Lehmann's bounds on two ¹A₁ levels of He₃⁴⁺ beside a charge −1 (60° rhombus, R = 1.25 bohr)

Two electrons move in the continuum around fixed point charges: He(1), He(2), X and He(3) go round a rhombus of side R, whose angle at He(1) is 60°, where R = 1.25. In atomic units Ĥ = h₁ + h₂ + 1/r₁₂, with h = −∇²/2 − 2/r_He(1) − 2/r_He(2) + 1/r_X − 2/r_He(3). Energies omit the Coulomb energy among the centres, −2·2/1.25 + 3·4/1.25 − 2/2.165 ≈ 5.476. The point group is C2v, with He(1) at (0, 0, 0.93), He(2) at (0, 0.63, −0.15), X at (0, 0, −1.24) and He(3) at (0, −0.63, −0.15). In the sector ¹A₁ (totally symmetric), the levels are E₀ ≤ E₁ ≤ …, with each multiplet counted once. Enclose the lowest few together.

Energy bounds are rounded outwards (lower ones and ρ down, upper ones up), and certified gaps are rounded up. The height above E₀ and its percentage come from the printed bounds.

The states of h below −1.12 are counted by the eigenvalues above 1 of its Birman–Schwinger kernel. Expanding that in 1540 Sturmians, with a bound on the rest, shows that eigenvalue number 14 is at most 0.949, so there are only 13: 6×a₁ + 3×b₂ + 3×b₁ + a₂. Gaussian orbitals |i⟩ approximate those, and 4×a₁ + 2×b₂ + a₂ + 2×b₁ more allow for correlation. Bounds on their residuals prove h ≥ Σ eᵢ|i⟩⟨i| − 1.12(1 − P), where P projects on all 22. These are the main ones used below, with their radius about the centre of |charge|, their mean inverse distance from each kind of centre (which shows where they sit) and their e:

orbital | √⟨r²⟩ | ⟨1/r_He(1)⟩ | ⟨1/r_He(2)⟩ | ⟨1/r_X⟩ | e
1a₁ | 0.900 | 1.50 | 1.26 | 0.64 | −5.299
2a₁ | 1.15 | 1.66 | 1.10 | 0.64 | −3.635
1b₂ | 1.08 | 0.81 | 1.47 | 0.68 | −3.595
3a₁ | 2.1 | 0.71 | 0.58 | 0.42 | −1.963
4a₁ | 2.2 | 0.53 | 0.60 | 0.50 | −1.462
5a₁ | 2.6 | 0.58 | 0.50 | 0.38 | −1.429

Without repulsion a configuration has its bare energy, the sum of its e. A state with an electron outside P is only known to lie above −5.299 − 1.12 = −6.419, a ceiling on every bound from these orbitals. Bazley's projection restores part of the repulsion: by Cauchy–Schwarz, 1/r₁₂ is at least the operator that is (Q r₁₂ Q)⁻¹ on a set Q of configurations and 0 elsewhere, so that replacement lowers every level.

Alone in Q, a configuration is lifted by 1/⟨r₁₂⟩, which is less than its true ⟨1/r₁₂⟩, while the others stay at their bare energies. The lowest few are:

sector | configuration | bare | ⟨r₁₂⟩ | bare + 1/⟨r₁₂⟩ | ⟨1/r₁₂⟩
¹A₁ | (1a₁)² | −5.299 − 5.299 = −10.598 | 1.088 | −9.68 | 1.19
¹A₁ | 1a₁ 2a₁ | −5.299 − 3.635 = −8.934 | 1.025 | −7.96 | 1.32
¹A₁ | (2a₁)² | −3.635 − 3.635 = −7.270 | 1.350 | −6.53 | 1.04
¹A₁ | 1a₁ 3a₁ | −5.299 − 1.963 = −7.262 | 2.040 | −6.77 | 0.674
¹A₁ | (1b₂)² | −3.595 − 3.595 = −7.190 | 1.373 | −6.46 | 1.04
¹A₁ | 1a₁ 4a₁ | −5.299 − 1.462 = −6.761 | 2.140 | −6.29 | 0.585
¹A₁ | 1a₁ 5a₁ | −5.299 − 1.429 = −6.728 | 2.423 | −6.32 | 0.536

That projection supplies a ρ ≤ Eₙ. Take the lowest n Ritz functions ψ of K correlated Gaussians, with upper bounds λ and residuals r = (Ĥ − λ)ψ. If their matrix of (Ĥ − x)(Ĥ − ρ) has k negative eigenvalues, then at least k levels lie between x and ρ, so Eₙ₋ₖ > x. That is Lehmann's bound. Even with half its kinetic energy, h is certified to stay above −7.7. So with T the electrons' kinetic energy and any s > 0, Ĥ + c ≥ (T + s)/2 for c = 15.4 + s/2. Dividing the product by Ĥ + c gives a weighted bound, in which (ρ + c)μ takes the place of ‖r‖² when x is near λ, for a certified μ ≥ 2⟨r|(T + s)⁻¹|r⟩. For comparison, "one by one" estimates the gap from applying that to single functions from the top down, each taking as its ρ the better of the result for the level above and Bazley's bound on it.

¹A₁ has 10·11/2 (a₁⊗a₁) + 5·6/2 (b₂⊗b₂) + 5·6/2 (b₁⊗b₁) + 2·3/2 (a₂⊗a₂) = 88 configurations. With Q made from the lowest orbitals:

orbitals | size of Q | E₀ ≥ | E₁ ≥ | E₂ ≥
1 | 1 | −9.679 | −8.934 | −7.270
2 | 3 | −9.655 | −7.953 | −7.262
3 | 4 | −9.633 | −7.944 | −7.262
4 | 5 | −9.628 | −7.944 | −7.262
6 | 10 | −9.607 | −7.933 | −6.761
9 | 20 | −9.605 | −7.918 | −6.744
13 | 34 | −9.600 | −7.907 | −6.739
17 | 55 | −9.566 | −7.885 | −6.700
22 | 88 | −9.541 | −7.823 | −6.689

Take n = 2, ρ = −6.689, s = 5 and c = 17.9. In brackets is each Ritz value's gap to its weighted lower bound, with both rounded outwards:

K | λ₀ | λ₁ | seconds
8 | −9.427 (0.477) | −7.652 (1.511) | 0.2
16 | −9.475 (0.147) | −7.714 (0.632) | 0.4
32 | −9.488 (0.044) | −7.743 (0.151) | 0.9
64 | −9.4923 (0.0072) | −7.749 (0.030) | 3.1
128 | −9.4929 (0.0012) | −7.7505 (0.0043) | 13
256 | −9.49306 (0.00021) | −7.75068 (0.00085) | 55

At K = 256, the certified gaps compare with the estimates from the matrix's diagonal alone:

level | ‖r‖²/(ρ − λ) | unweighted gap | μ(ρ + c)/(ρ − λ) | weighted gap | one by one
E₀ | 0.295/2.80406 ≈ 0.11 | 0.11 | 4.97×10⁻⁵·11.211/2.80406 ≈ 0.00020 | 0.00021 | 0.00029
E₁ | 0.314/1.06168 ≈ 0.30 | 0.30 | 7.95×10⁻⁵·11.211/1.06168 ≈ 0.00084 | 0.00085 | 0.00084

level | leading configurations (uncertified) | best enclosure | height above E₀
E₀ | (1a₁)² 98% | [−9.49327, −9.49306] | —
E₁ | 1a₁ 2a₁ 94% | [−7.75153, −7.75068] | [1.74153, 1.74259] (±0.030%)